An acceptor in a cubic valence band under uniaxial strain

The Luttinger parameters are γ₁ = 1, γ₂ = 0.2 and γ₃ = 0.1. With spin-3/2 matrices J, in effective atomic units, H = 0.75p² − 0.2Σ_a p_a²J_a² − 0.1Σ_(a<b) p_ap_b(J_aJ_b + J_bJ_a) − 0.25J_z² − 1/r. Enclose E, the lowest level with F_z = L_z + J_z ≡ 3/2 mod 4 and even parity, in the 3D continuum.

Bounds, including intermediate ones, are rounded outwards (lower ones down, upper ones up); even an exact value may get a small safety margin. Gaps and percentages come from the printed numbers.

The bands' inverse masses are 0.6 and 1.4 along [001], and 0.8 and 1.2 along [111]. At p = 0 the states J_z = 3/2, 1/2, −1/2, −3/2 have energies −0.5625, −0.0625, −0.0625 and −0.5625, so the lowest edge is E₀ = −0.5625. The kinetic energy is ½p·Gp for a 12×12 matrix G, whose symmetric choice has eigenvalues 0.4228 (×4), 0.9 (×2), 1.277 (×4) and 1.7 (×2). The momenta commute, so 0.2iε_abc J_c can be added to G_ab for free, which makes them 0.6 (×6), 1 (×4) and 2.2 (×2).

The kinetic energy is at least 0.2995p², and the sector's lowest Coulomb level has n = 1, so E ≥ −1/(2·0.599·1²) − 0.5625 ≥ −1.3973. From above, the trial function e^(−λr) with nℓ, m, spin = 1s, 0, 3/2 has ⟨H⟩ = 0.5λ² − λ − 0.5625, and λ = 1 gives E ≤ −1.0625.

To prove E ≥ ε, show that H − ε has no negative eigenvalue. For a share t of the kinetic energy, write H − ε = [t(p² + λ²)/2 − 1/r] + W. The bracket is diagonal in the Sturmians, which are Coulomb functions with the common exponent λ and ⟨1/r⟩ = 1. Its entries are tλn − 1, with n = radial nodes + ℓ + 1, so only the first few are negative. W is a sum of squares ‖Xψ‖². Projecting each Xψ on a few Sturmians can only lower it, and leaves a finite matrix (Bazley–Fox).

Take t = 0.59, λ = 1.45 and ε = −1.1828, so that W = ½p·(G − 0.59)p + diag(0.0000625, 0.5000625, 0.5000625, 0.0000625). Drop the last term, which is positive. Let c₁ to c₈ be ψ's coefficients on (nℓ, m, spin) = (1s, 0, 3/2), (2s, 0, 3/2), (3s, 0, 3/2), (3d, 2, −1/2), (3d, 1, 1/2), (3d, 0, 3/2), (3d, −1, −3/2), (3d, −2, −1/2). The bracket is nonnegative on all others, and on these it gives
  −0.1445c₁² + 0.711c₂² + 1.5665c₃² + 1.5665c₄² + 1.5665c₅² + 1.5665c₆² + 1.5665c₇² + 1.5665c₈².
Projected on n ≤ 2, the term in p·(G − t)p adds
  0.2229(c₁ − (√3/3)c₃ + (20√3/41)c₄ − (40√3/123)c₅ + (40√6/123)c₆ + (20√3/123)c₈)²
  + 0.06560(c₄ − 0.5930c₅ + 0.05718c₆ − 0.8086c₈)²
  + 0.2397(c₅ − 0.001153c₆ + 0.2619c₇ + 0.01631c₈)²
  + 0.01057(c₆ + 0.006848c₇ + 0.4056c₈)²
  + 0.09955(c₇ − 0.01058c₈)²
  + 0.01736(c₈)².
The sum has the diagonal 0.0784, 0.711, 1.64, 1.79, 1.90, 1.72, 1.68, 1.65. Eliminating c₈ down to c₁ gives the pivots 1.65, 1.68, 1.72, 1.89, 1.77, 1.63, 0.711, 0.029. With no negative pivots, E ≥ −1.1828.

Now every square is projected on n ≤ N + 1 and ℓ ≤ max ℓ + 1. The upper bound is Rayleigh–Ritz's on n ≤ N, with its own λ, and both are checked in interval arithmetic.
N | max ℓ | functions | λ | t | lower | upper | gap/binding | seconds, given λ
1 | 0 | 1 | 1.4 | 0.59 | −1.151 | −1.062 | 0.17 | 0.04
2 | 1 | 2 | 1.4 | 0.57 | −1.126 | −1.062 | 0.12 | 0.04
3 | 2 | 8 | 1.4 | 0.55 | −1.111 | −1.0942 | 0.031 | 0.04
5 | 4 | 29 | 1.4 | 0.55 | −1.1027 | −1.09797 | 0.0088 | 0.04
7 | 5 | 59 | 1.4 | 0.54 | −1.1006 | −1.09842 | 0.0041 | 0.05
10 | 6 | 156 | 1.4 | 0.54 | −1.09936 | −1.09853 | 0.0015 | 0.1
14 | 7 | 268 | 1.4 | 0.54 | −1.09889 | −1.09855 | 6.3e-4 | 0.3
20 | 8 | 640 | 1.4 | 0.54 | −1.09869 | −1.09856 | 2.4e-4 | 1
The binding energy obeys 0.53606 ≤ E₀ − E ≤ 0.53619, and relative gaps use its lower end. The earlier lower bounds fall short of the best upper one by 56% (G's least eigenvalue) and 16% (the worked projection).

Keeping only the lowest angular momenta, at N = 14 and the same λ, with t searched afresh:
max ℓ | its weight in ψ at N = 20 (uncertified) | lower | upper
0 | 0.9741 | −1.117 | −1.062
2 | 0.0256 | −1.09902 | −1.09808
4 | 2.6e-4 | −1.09890 | −1.09854

The best Ritz function's moments (uncertified), with the first trial's in brackets, are ⟨1/r⟩ ≈ 1.08 (1.00), ⟨r⟩ ≈ 1.40 (1.50), ⟨p²⟩ ≈ 1.24 (1.00), ⟨J_z⟩ ≈ 1.48 (1.50) and ⟨J_z²⟩ ≈ 2.23 (2.25).

Other levels, bounded the same way:
sector | level | lower | upper | level − E ≥ | ≤
F_z ≡ 1/2 mod 4, even | 1 | −0.6467 | −0.6436 | 0.4518 | 0.4551
F_z ≡ 3/2 mod 4, odd | 1 | −0.71974 | −0.71972 | 0.37882 | 0.37897
F_z ≡ 1/2 mod 4, odd | 1 | −0.68386 | −0.68384 | 0.41470 | 0.41485

Varying the coefficient of J_z²:
coefficient of J_z² | E₀ | binding at least | at most
0 | 0 | 0.54380 | 0.54403
−0.125 | −9/32 | 0.53910 | 0.53933
−0.25 | −0.5625 | 0.53606 | 0.53619
−0.5 | −1.125 | 0.53222 | 0.53244
−1 | −2.25 | 0.52818 | 0.52840